Bounds on the lowest ²B₂ and ⁴B₂ levels of Be₂H⁶⁺ (isosceles triangle with apex angle 120°, R = 0.5 bohr)

Three electrons move in the continuum around fixed nuclei: Be(1) and Be(2) are each a distance R from H, at an angle of 120°, where R = 0.5. In atomic units Ĥ = h₁ + h₂ + h₃ + 1/r₁₂ + 1/r₁₃ + 1/r₂₃, with h = −∇²/2 − 4/r_Be(1) − 1/r_H − 4/r_Be(2). Energies omit the nuclear repulsion, 2·4/0.5 + 16/0.866 ≈ 34.48. The point group is C2v, with Be(1) at (0, 0.43, −0.03), H at (0, 0, 0.22) and Be(2) at (0, −0.43, −0.03). In each of the sectors ²B₂ (transforming like y) and ⁴B₂, the levels are E₀ ≤ E₁ ≤ …, with each multiplet counted once. Enclose E₀.

Bounds are rounded outwards (lower ones and ρ down, upper ones up). Percentage gaps come from the printed numbers.

The simplest bound unites the centres. With the hydrogen-like g_A = −∇²/2 − 9/r_A, h = (4/9)g_Be(1) + (1/9)g_H + (4/9)g_Be(2), so dropping the repulsion and filling each g's shells gives at least −91.125 for doublets (1s² 2s) and −60.75 for quartets (1s 2s 2p). The states of h below −2.06 are counted by the eigenvalues above 1 of its Birman–Schwinger kernel. Expanding that in 1950 Sturmians, with a bound on the rest, shows that eigenvalue number 30 is at most 0.96, so there are only 29: 12×a₁ + 7×b₂ + 7×b₁ + 3×a₂. Gaussian orbitals |i⟩ approximate those, and 3×a₁ + 2×b₂ + a₂ + b₁ more allow for correlation. Bounds on their residuals prove h ≥ Σ eᵢ|i⟩⟨i| − 2.06(1 − P), where P projects on all 36. These are the main ones used below, with their radius about the centre of charge, their mean inverse distance from each kind of centre (which shows where they sit) and their e:

orbital | √⟨r²⟩ | ⟨1/r_Be(1)⟩ | ⟨1/r_H⟩ | e
1a₁ | 0.504 | 2.61 | 2.40 | −15.900
1b₂ | 0.599 | 2.83 | 1.82 | −13.022
2a₁ | 0.830 | 1.37 | 1.77 | −7.504
1b₁ | 0.861 | 1.31 | 1.42 | −7.264
3a₁ | 1.2 | 1.14 | 1.27 | −5.966
4a₁ | 1.0 | 1.42 | 1.24 | −5.605
2b₂ | 1.4 | 1.01 | 0.88 | −4.832
3b₂ | 1.2 | 1.03 | 1.00 | −4.646
1a₂ | 1.2 | 1.03 | 0.97 | −4.617
5a₁ | 1.4 | 0.81 | 0.86 | −4.013

Without repulsion a configuration has its bare energy, the sum of its e. Bazley's projection restores part of the repulsion: by Cauchy–Schwarz, 1/r₁₂ is at least the operator that is (Q r₁₂ Q)⁻¹ on a set Q of orbital pairs and 0 elsewhere. One use of it is to split Ĥ into pairs, as half the sum of hᵢ + hⱼ + 2/rᵢⱼ. Each term is then above −26.544 (³B₂) as a triplet and −28.306 (¹A₁) as a singlet. That gives (3/4)(−26.544 − 28.306) ≥ −41.138 for doublets, which have on average 3/2 pairs of each kind, and (3/2)(−26.544) ≥ −39.816 for quartets, whose three pairs are all triplets. With the three projected repulsions kept together, a state with an electron outside P is only known to lie above the other two electrons' bound plus that electron's −2.06. That is a ceiling on the bounds, at −29.973 − 2.06 = −32.033 for doublets and −27.720 − 2.06 = −29.780 for quartets. With all pairs in Q, the sectors with the lowest bounds are:

sector | lowest configuration | bare | configurations | E₀ ≥
²B₂ | (1a₁)² 1b₂ | −15.900 − 15.900 − 13.022 = −44.822 | 3945 | −40.025
²A₁ | 1a₁ (1b₂)² | −15.900 − 13.022 − 13.022 = −41.944 | 4111 | −37.295
²B₁ | (1a₁)² 1b₁ | −15.900 − 15.900 − 7.264 = −39.064 | 3824 | −34.934
²A₂ | (1a₁)² 1a₂ | −15.900 − 15.900 − 4.617 = −36.417 | 3660 | −32.900
⁴B₂ | 1a₁ 1b₂ 2a₁ | −15.900 − 13.022 − 7.504 = −36.426 | 1815 | −32.942
⁴A₂ | 1a₁ 1b₂ 1b₁ | −15.900 − 13.022 − 7.264 = −36.186 | 1760 | −32.755
⁴A₁ | 1a₁ 1b₂ 2b₂ | −15.900 − 13.022 − 4.832 = −33.754 | 1793 | −31.019
⁴B₁ | 1a₁ 1b₂ 1a₂ | −15.900 − 13.022 − 4.617 = −33.539 | 1772 | −30.650

The next bare energies in ²B₂ are (1a₁)² 2b₂ at −36.632, (1a₁)² 3b₂ at −36.446 and 1a₁ 1b₂ 2a₁ at −36.426. The next bare energies in ⁴B₂ are 1a₁ 1b₂ 3a₁ at −34.888, 1a₁ 1b₂ 4a₁ at −34.527 and 1a₁ 1b₂ 5a₁ at −32.935. With Q limited to pairs of the lowest orbitals (41 s in all), the ceiling and the first two levels' bounds are:

orbitals | ²B₂ ceiling | E₀ ≥ | E₁ ≥ | ⁴B₂ ceiling | E₀ ≥ | E₁ ≥
2 | −32.216 | −40.509 | −35.327 | −29.882 | −35.327 | −33.789
3 | −32.208 | −40.498 | −34.981 | −29.881 | −33.788 | −33.427
4 | −32.201 | −40.491 | −34.974 | −29.881 | −33.788 | −33.427
6 | −32.162 | −40.379 | −34.935 | −29.844 | −33.189 | −32.116
9 | −32.154 | −40.334 | −33.477 | −29.835 | −33.137 | −32.056
13 | −32.148 | −40.327 | −33.470 | −29.835 | −33.099 | −32.050
29 | −32.133 | −40.283 | −33.420 | −29.824 | −33.065 | −31.998
32 | −32.078 | −40.162 | −33.346 | −29.799 | −33.008 | −31.931
36 | −32.033 | −40.025 | −33.251 | −29.780 | −32.942 | −31.882

For a normalized ψ of K symmetrized correlated Gaussians, λ = ⟨Ĥ⟩ is an upper bound and r = (Ĥ − λ)ψ is the residual. If λ < ρ ≤ E₁, then (Ĥ − E₀)(Ĥ − ρ) ≥ 0, which gives Temple's E₀ ≥ λ − ‖r‖²/(ρ − λ). Even with half its kinetic energy, h is certified to stay above −24. So with T the electrons' kinetic energy and any s > 0, Ĥ + c ≥ (T + s)/2 for c = 72 + s/2. Dividing the product by Ĥ + c discounts the residual's short wavelengths, and gives the weighted bound E₀ ≥ λ − μ(ρ + c)/(ρ − λ) for a certified μ ≥ 2⟨r|(T + s)⁻¹|r⟩. Both norms are rounded up far enough to cover the rounding of λ.

²B₂ has ρ = −33.26, s = 20 and c = 82:

K | λ | ‖r‖² | μ | Temple's bound | weighted bound | seconds
2 | −38.783 | 193 | 1.34 | −73.8 | −50.609 | 0.2
4 | −39.396 | 138 | 0.559 | −61.9 | −43.837 | 0.4
8 | −39.611 | 112 | 0.249 | −57.3 | −41.522 | 0.9
16 | −39.712 | 64.7 | 0.0955 | −49.8 | −40.434 | 2.5
32 | −39.750 | 37.5 | 0.0285 | −45.53 | −39.965 | 6.7
64 | −39.7606 | 17.1 | 0.00649 | −42.40 | −39.8093 | 25
128 | −39.7629 | 9.36 | 0.00152 | −41.21 | −39.7743 | 90

In the last row ρ − λ = 6.5029, so the weighted bound subtracts 0.00152·48.74/6.5029 ≤ 0.0114.

⁴B₂ has ρ = −31.89, s = 20 and c = 82:

K | λ | ‖r‖² | μ | Temple's bound | weighted bound | seconds
2 | −31.451 | 162 | 0.954 | no bound | no bound | 0.2
4 | −32.267 | 152 | 0.828 | −435.5 | −142.323 | 0.6
8 | −32.620 | 106 | 0.365 | −177.9 | −57.675 | 1.6
16 | −32.777 | 63.2 | 0.146 | −104.1 | −41.026 | 3.6
32 | −32.841 | 39.8 | 0.0497 | −74.7 | −35.460 | 8.4
64 | −32.861 | 27.4 | 0.0144 | −61.1 | −33.605 | 27
128 | −32.867 | 13.3 | 0.00394 | −46.5 | −33.070 | 93

In the last row ρ − λ = 0.977, so the weighted bound subtracts 0.00394·50.11/0.977 ≤ 0.203.

Here are the lower bounds together. In brackets is each one's gap to the best upper bound, relative to the ionization energy (the ion's ground energy, from a separate trial function, less this level's upper bound: −29.871 + 39.762 = 9.891 for ²B₂) and the mean electron repulsion (3.419 for ⁴B₂).

method | ²B₂ | ⁴B₂
united centres | −91.125 (519%) | −60.75 (816%)
bare | −44.822 (51%) | −36.426 (104%)
pairs | −41.138 (14%) | −39.816 (203%)
Bazley, 36 orbitals | −40.025 (2.6%) | −32.942 (2.2%)
Temple | −41.21 (15%) | −46.5 (399%)
weighted | −39.7743 (0.12%) | −33.070 (5.9%)
E₀ ∈ | [−39.7743, −39.7629] | [−32.942, −32.867]

⁴B₂ − ²B₂ is in [6.8209, 6.9073], and the first row whose bound on ⁴B₂ proves that order is "bare". Adding at least 34.475 for the centres puts ²B₂ above −5.300, at least 16.297 above separated ground-state Be²⁺ + Be³⁺ + H⁺ (at most −(4 − 5/16)² − 8 ≤ −21.597, by a screened 1s² trial function). Adding at least 34.475 for the centres puts ⁴B₂ above 1.533, at least 18.033 above separated ground-state Be³⁺ + Be³⁺ + H (−8 − 8 − 1/2 = −16.5). The lowest doublet is ²B₂, as the same methods give ²A₁ ≥ −37.295, ²B₁ ≥ −34.934 and ²A₂ ≥ −32.900. The lowest quartet is ⁴B₂, as the same methods give ⁴A₂ ≥ −32.755, ⁴A₁ ≥ −31.019 and ⁴B₁ ≥ −30.650. The last trial functions have these means, which are not bounds (Σ runs over the electrons or their pairs, and equivalent centres are averaged):

state | kinetic energy | r₁₂ | Σ1/rᵢⱼ | Σ1/r_Be(1) | Σ1/r_H
²B₂ | 24.093 | 0.799 | 4.859 | 7.788 | 6.409
⁴B₂ | 22.376 | 1.01 | 3.419 | 6.622 | 5.687